An angle-dependent inverse-square term in two dimensions

(a) In polar coordinates in two dimensions, let K = −∇² + 16r² + V(θ)/r² with V = 1 − cos θ − (1/2) cos 3θ (ħ²/2m = 1). Decide whether K is bounded below among states odd in θ, and if so enclose its lowest energy E₀ there.
(b) As in (a), with V = 1 − cos θ − 2 cos 3θ.
(c) As in (a), with V = 4 − cos θ − 9 cos 3θ.

Bounds are rounded outwards (lower ones down, upper ones up). Gaps and percentages come from the rounded numbers as printed.

(a) Let Λ be the lowest level among states odd in θ of the angular operator H = −d²/dθ² + V. The radial problem has Λ/r², so by Hardy's inequality K is bounded below in this sector if Λ > 0, and not if Λ < 0. Writing ψ = f(θ) sin θ turns H into −Δ + V on f, where Δf = f″ + 2f′ cot θ, with weight sin²θ, and V gains the constant 1. With c = cos θ ∈ [−1, 1] and the constant 1 included, V = −2c³ + c/2 + 2.

For real W(θ), integrating ‖f′ + Wf‖² by parts gives H = A†A + U, with A = d/dθ + W and U = V + div W − W², where div W = W′ + 2W cot θ. As A†A ≥ 0, Λ ≥ inf U, and a number lies under U if the difference can be written with no negative term. With W = (bc² + a) sin θ, U = b²c⁶ + (2ab − b²)c⁴ + (5b − 2)c³ + (a² − 2ab)c² + (3a − 2b + 1/2)c + 2 − a², and inf U is largest near a = 0.101 and b = 0.398. For W = (2c²/5 + 1/10) sin θ,
  div W = 2c³ − c/2 and W² = −4c⁶/25 + 2c⁴/25 + 7c²/100 + 1/100
  U = 4c⁶/25 − 2c⁴/25 − 7c²/100 + 199/100
  U − 211/108 = 4c⁶/25 − 2c⁴/25 − 7c²/100 + 49/1350 = (c² − 7/12)²(4c²/25 + 8/75) ≥ 0
so Λ ≥ 211/108 > 1.953.

Take f = 1 + c/6, so that f′ = −(1/6) sin θ. Averaging over the normalized measure, ⟨cⁿ⁺²⟩/⟨cⁿ⟩ = (n + 1)/(n + 4) and odd moments vanish, so ⟨c²⟩ = 1/4 and ⟨c⁴⟩ = 1/8. Then
  norm = ⟨c²/36 + c/3 + 1⟩ = 1/144 + 1 = 145/144
  kinetic = ⟨−c²/36 + 1/36⟩ = −1/144 + 1/36 = 1/48
  potential = ⟨−c⁵/18 − 2c⁴/3 − 143c³/72 + 2c²/9 + 7c/6 + 2⟩ = −1/12 + 1/18 + 2 = 71/36
and Λ ≤ (1/48 + 71/36)/(145/144) = 287/145 < 1.980.

So K is bounded below in this sector. Its Friedrichs extension has E₀ = 8(1 + √Λ), which increases with Λ: E₀ ≥ 8(1 + √(211/108)) = 8 + 4√633/9 > 19.181 and E₀ ≤ 8(1 + √(287/145)) = 8 + 8√41615/145 < 19.256.

So 19.181 ≤ E₀ ≤ 19.256, a gap of 0.39% of E₀ itself. Numerically (uncertified) E₀ ≈ 19.2423. On the same scale the lower bound misses it by 0.32%, and the upper by 0.071%.

(b) With c = cos θ ∈ [−1, 1] and the constant 1 included, V = −8c³ + 5c + 2.

With W = ac² sin θ, U = a²c⁶ − a²c⁴ + (5a − 8)c³ + (5 − 2a)c + 2, and inf U is largest near a = 0.938. For W = c² sin θ,
  div W = 5c³ − 2c and W² = c⁴ − c⁶
  U = c⁶ − c⁴ − 3c³ + 3c + 2
  U − 2/3 = c⁶ − c⁴ − 3c³ + 3c + 4/3 = (c + 3/5)²[c²(c − 3/5)² + (1 − c)(7c/25 + 368/125) + 28/125] + (492c/3125 + 1808/9375) ≥ 0
so Λ ≥ 2/3 > 0.66.

Take f = 1 − c/2, so that f′ = (1/2) sin θ. Averaging over the normalized measure, ⟨cⁿ⁺²⟩/⟨cⁿ⟩ = (n + 1)/(n + 4) and odd moments vanish, so ⟨c²⟩ = 1/4 and ⟨c⁴⟩ = 1/8. Then
  norm = ⟨c²/4 − c + 1⟩ = 1/16 + 1 = 17/16
  kinetic = ⟨−c²/4 + 1/4⟩ = −1/16 + 1/4 = 3/16
  potential = ⟨−2c⁵ + 8c⁴ − 27c³/4 − 9c²/2 + 3c + 2⟩ = 1 − 9/8 + 2 = 15/8
and Λ ≤ (3/16 + 15/8)/(17/16) = 33/17 < 1.95.

So K is bounded below in this sector. Its Friedrichs extension has E₀ = 8(1 + √Λ), which increases with Λ: E₀ ≥ 8(1 + √(2/3)) = 8 + 8√6/3 > 14.53 and E₀ ≤ 8(1 + √(33/17)) = 8 + 8√561/17 < 19.15.

So 14.53 ≤ E₀ ≤ 19.15, a gap of 24% of E₀ itself. Numerically (uncertified) E₀ ≈ 18.891. On the same scale the lower bound misses it by 23%, and the upper by 1.4%.

(c) With c = cos θ ∈ [−1, 1] and the constant 1 included, V = −36c³ + 26c + 5.

With W = (bc² + a) sin θ, U = b²c⁶ + (2ab − b²)c⁴ + (5b − 36)c³ + (a² − 2ab)c² + (3a − 2b + 26)c + 5 − a², and inf U is largest near a = −1.73 and b = 5.26. For W = (5c² − 5/3) sin θ,
  div W = 25c³ − 15c and W² = −25c⁶ + 125c⁴/3 − 175c²/9 + 25/9
  U = 25c⁶ − 125c⁴/3 − 11c³ + 175c²/9 + 11c + 20/9
  U − 460/729 = (c + 1/3)²[25(c² − c/3 − 3/4)² + (25/18)(c + 31/150)² + 239/1200] + c²/9 ≥ 0
so Λ ≥ 460/729 > 0.6.

Take f = 1 − c, so that f′ = sin θ. Averaging over the normalized measure, ⟨cⁿ⁺²⟩/⟨cⁿ⟩ = (n + 1)/(n + 4) and odd moments vanish, so ⟨c²⟩ = 1/4 and ⟨c⁴⟩ = 1/8. Then
  norm = ⟨c² − 2c + 1⟩ = 1/4 + 1 = 5/4
  kinetic = ⟨−c² + 1⟩ = −1/4 + 1 = 3/4
  potential = ⟨−36c⁵ + 72c⁴ − 10c³ − 47c² + 16c + 5⟩ = 9 − 47/4 + 5 = 9/4
and Λ ≤ (3/4 + 9/4)/(5/4) = 12/5 = 2.4.

So K is bounded below in this sector. Its Friedrichs extension has E₀ = 8(1 + √Λ), which increases with Λ: E₀ ≥ 8(1 + √(460/729)) = 8 + 16√115/27 > 14.3 and E₀ ≤ 8(1 + √(12/5)) = 8 + 16√15/5 < 20.4.

So 14.3 ≤ E₀ ≤ 20.4, a gap of 36% of E₀ itself. Numerically (uncertified) E₀ ≈ 16.96. On the same scale the lower bound misses it by 16%, and the upper by 20%.